Choosing moments to bound the energy of a C₁₂H₁₀ hydrocarbon with two squares in the extended Hubbard model

The molecule is C₁₂H₁₀, with the SMILES C=CC1=CC(C2=CC(C=C)=C2)=C1. Its 12 carbons, numbered in that order, have one π orbital each, and the 13 bonds are 1–2–…–10, 3–12, 5–12, 6–11 and 8–11. The Hamiltonian is H = −t Σ hᵢⱼ + U Σ nᵢ↑nᵢ↓ + V Σ (nᵢ − 1)(nⱼ − 1), where hᵢⱼ = Σσ (c†ᵢσ cⱼσ + h.c.) hops along a bond. Here t = 1, U = 4 and V = 1 on the bonds, so energies are in units of t.

E₀ is the lowest energy of this finite lattice model with 12 π electrons. Which of 10 families of constraints raise a lower bound on it most?

Bounds are rounded outwards (lower ones down, upper ones up), and in the table of candidates, shares between 1.5% and 2% are rounded down. Unless stated otherwise, gaps and percentages come from the printed numbers.

The Hückel levels are ±2.431, ±2.059, ±1.327, ±1, ±0.301 and 0 (twice), so 12 free electrons leave an open shell, with two in the two orbitals at 0, at a total of −14.24. With the interaction, the best determinant found, which breaks spin symmetry with |n↑ − n↓| up to 0.79, gives E₀ ≤ −6.9463, and a Lanczos vector of spin 0 over 853,776 determinants gives E₀ ≤ −7.8944. Their difference, 0.9481, serves as the correlation energy.

A ground state makes the matrix ⟨A†B⟩ positive semidefinite for A, B in any list of operators, and has ⟨A†(Σnᵢ − 12)⟩ = 0, so the least ⟨H⟩ under these conditions is a lower bound. The first list has 1, cᵢσ, nᵢ, nᵢ↑nᵢ↓, cᵢ↑cᵢ↓, the spins Sᵢ and their adjoints. Averaging over spin rotations, particle–hole conjugation and the eight permutations of the atoms that preserve H leaves 124 unknown moments, and the bound is −14.2359, which up to rounding is no better than dropping the interaction. No state has the optimal moments found. They make atom 2 empty, single and double with probabilities p₀ = 0.000, p₁ = 1.000 and p₂ = 0.000, for which Cauchy–Schwarz limits √(⟨h₁₂⟩² + ⟨h₂₃⟩²) to √(8p₁)(√p₀ + √p₂) = 0.00, yet they have √(1.742² + 0.932²) = 1.98.

At atom 3 the equations of motion are
  [c₃↑, H] = −c₂↑ − c₄↑ − c₁₂↑ + 4n₃↓c₃↑ + φc₃↑,
  [n₃↓c₃↑, H] = 4n₃↓c₃↑ + φn₃↓c₃↑ − (n₃↓c₂↑ − S⁻₃c₂↓ + c†₂↓c₃↑c₃↓) − (n₃↓c₄↑ − S⁻₃c₄↓ + c†₄↓c₃↑c₃↓) − (n₃↓c₁₂↑ − S⁻₃c₁₂↓ + c†₁₂↓c₃↑c₃↓),
where φ = (n₂ − 1) + (n₄ − 1) + (n₁₂ − 1) is the potential of the other atoms.
They suggest some of these 10 candidates, each taken together with adjoints, spin-rotated images and i ↔ j:
- Hubbard operators: nᵢ↓cᵢ↑ on the 12 atoms
- spin-flip hops: c†ᵢ↑cⱼ↓ on the 13 bonds
- singlet pairs: cᵢ↑cⱼ↓ − cᵢ↓cⱼ↑ on the 13 bonds
- spin-dressed electrons: Sᶻᵢcⱼ↑ + S⁻ᵢcⱼ↓ on the 13 bonds
- pair-dressed holes: c†ⱼ↓cᵢ↑cᵢ↓ on the 13 bonds
- exchange operators: Sᵢ·Sⱼ on the 13 bonds
- spin-dressed Hubbard operators: Sᶻᵢ(nⱼ↓ − ½)cⱼ↑ + S⁻ᵢ(nⱼ↑ − ½)cⱼ↓ on the 13 bonds
- distant spin dressings: Sᶻᵢcₖ↑ + S⁻ᵢcₖ↓ on the 14 pairs i, k two bonds apart
- distant hops: c†ᵢσ cₖσ′ on the 14 pairs i, k two bonds apart
- three-site density matrices: ρ ⪰ 0 on the 18 connected triples

Each round tries every candidate left. The table gives the share of the remaining gap that it closes, and the best is kept. A row ends when its family is kept. We stop after six rounds. Figures for sets whose bounds aren't printed use unrounded values.

candidate | round 1 | round 2 | round 3 | round 4 | round 5 | round 6
Hubbard operators | 54% | 52%
spin-flip hops | 4% | 7% | 0.2% | 0% | 0% | 0%
singlet pairs | 30% | 15% | 1.5% | <0.1% | <0.1% | <0.1%
spin-dressed electrons | 0% | 49% | 43%
pair-dressed holes | 30% | 19% | 6% | 12% | 9% | 13%
exchange operators | 0% | 6% | 1% | 0% | 0% | 0%
spin-dressed Hubbard operators | 0% | 16% | 22% | 31%
distant spin dressings | 0% | 14% | 12% | 7% | 14%
distant hops | 0% | 10% | 1% | 0.1% | 0% | <0.1%
three-site density matrices | 60%

round | added | moments | largest block | seconds for the kept set | E₀ ≥ | gap/correlation energy
1 | three-site density matrices | 318 | 8 | 0.3 | −10.4051 | 265%
2 | Hubbard operators | 340 | 10 | 0.4 | −9.0967 | 127%
3 | spin-dressed electrons | 430 | 19 | 0.4 | −8.5791 | 72%
4 | spin-dressed Hubbard operators | 580 | 28 | 0.5 | −8.3647 | 50%
5 | distant spin dressings | 815 | 37 | 1.0 | −8.2979 | 43%
6 | pair-dressed holes | 1082 | 46 | 1.5 | −8.2472 | 37%

The spin-dressed electrons work together with the three-site density matrices: they raise the bound by under 0.001 in round 1, but by 1.242 in round 2. Once the three-site density matrices are in, the gain from pair-dressed holes falls from 1.928 to 0.475. Leaving one family out of the final set multiplies its gap by 6.5 (three-site density matrices), 2.1 (Hubbard operators), 2.3 (spin-dressed electrons), 1.56 (spin-dressed Hubbard operators), 1.21 (distant spin dressings) and 1.14 (pair-dressed holes).

Here are some uncertified moments of the optima found, beside the symmetry-averaged trial state's.

moment | round 1 | round 2 | round 6 | trial state
⟨n₁↑n₁↓⟩ | 0.084 | 0.088 | 0.096 | 0.095
⟨n₂↑n₂↓⟩ | 0.128 | 0.141 | 0.134 | 0.126
⟨n₃↑n₃↓⟩ | 0.096 | 0.140 | 0.143 | 0.128
⟨n₄↑n₄↓⟩ | 0.077 | 0.117 | 0.112 | 0.089
⟨n₅↑n₅↓⟩ | 0.090 | 0.152 | 0.153 | 0.131
⟨h₁₂⟩ | 1.258 | 1.310 | 1.389 | 1.433
⟨h₂₃⟩ | 1.050 | 1.018 | 0.879 | 0.771
⟨h₃₄⟩ | 0.998 | 0.922 | 0.878 | 0.862
⟨h₄₅⟩ | 0.959 | 0.848 | 0.822 | 0.780
⟨h₅₆⟩ | 1.082 | 1.156 | 1.042 | 0.965
⟨S₁·S₂⟩ | −0.409 | −0.433 | −0.460 | −0.493
⟨S₂·S₃⟩ | −0.298 | −0.229 | −0.189 | −0.162
⟨S₃·S₄⟩ | −0.386 | −0.317 | −0.264 | −0.302
⟨S₄·S₅⟩ | −0.387 | −0.324 | −0.232 | −0.266
⟨S₅·S₆⟩ | −0.378 | −0.339 | −0.242 | −0.246

With the multipliers checked in interval arithmetic, the families kept give −8.2472 ≤ E₀ ≤ −7.8944. For other values of V, here is the bracket with the first list and Hubbard operators, and the share of it that one more family closes.

V | 0 | 0.5 | 2 | 4
E₀ ≤ | −6.835 | −7.329 | −10.097 | −30.716
E₀ ≥ | −8.076 | −9.277 | −15.857 | −35.526
spin-flip hops | 0% | 0% | 0% | 0%
singlet pairs | 0% | 0% | 0% | 0%
spin-dressed electrons | 61% | 33% | 1% | 3%
pair-dressed holes | 5% | 3% | 0.2% | 4%
exchange operators | 0% | 0% | 0% | 0%
spin-dressed Hubbard operators | 22% | 9% | 0% | 3%
distant spin dressings | 46% | 28% | 3% | 4%
distant hops | 0% | <0.1% | 1% | 7%
three-site density matrices | 42% | 55% | 49% | 79%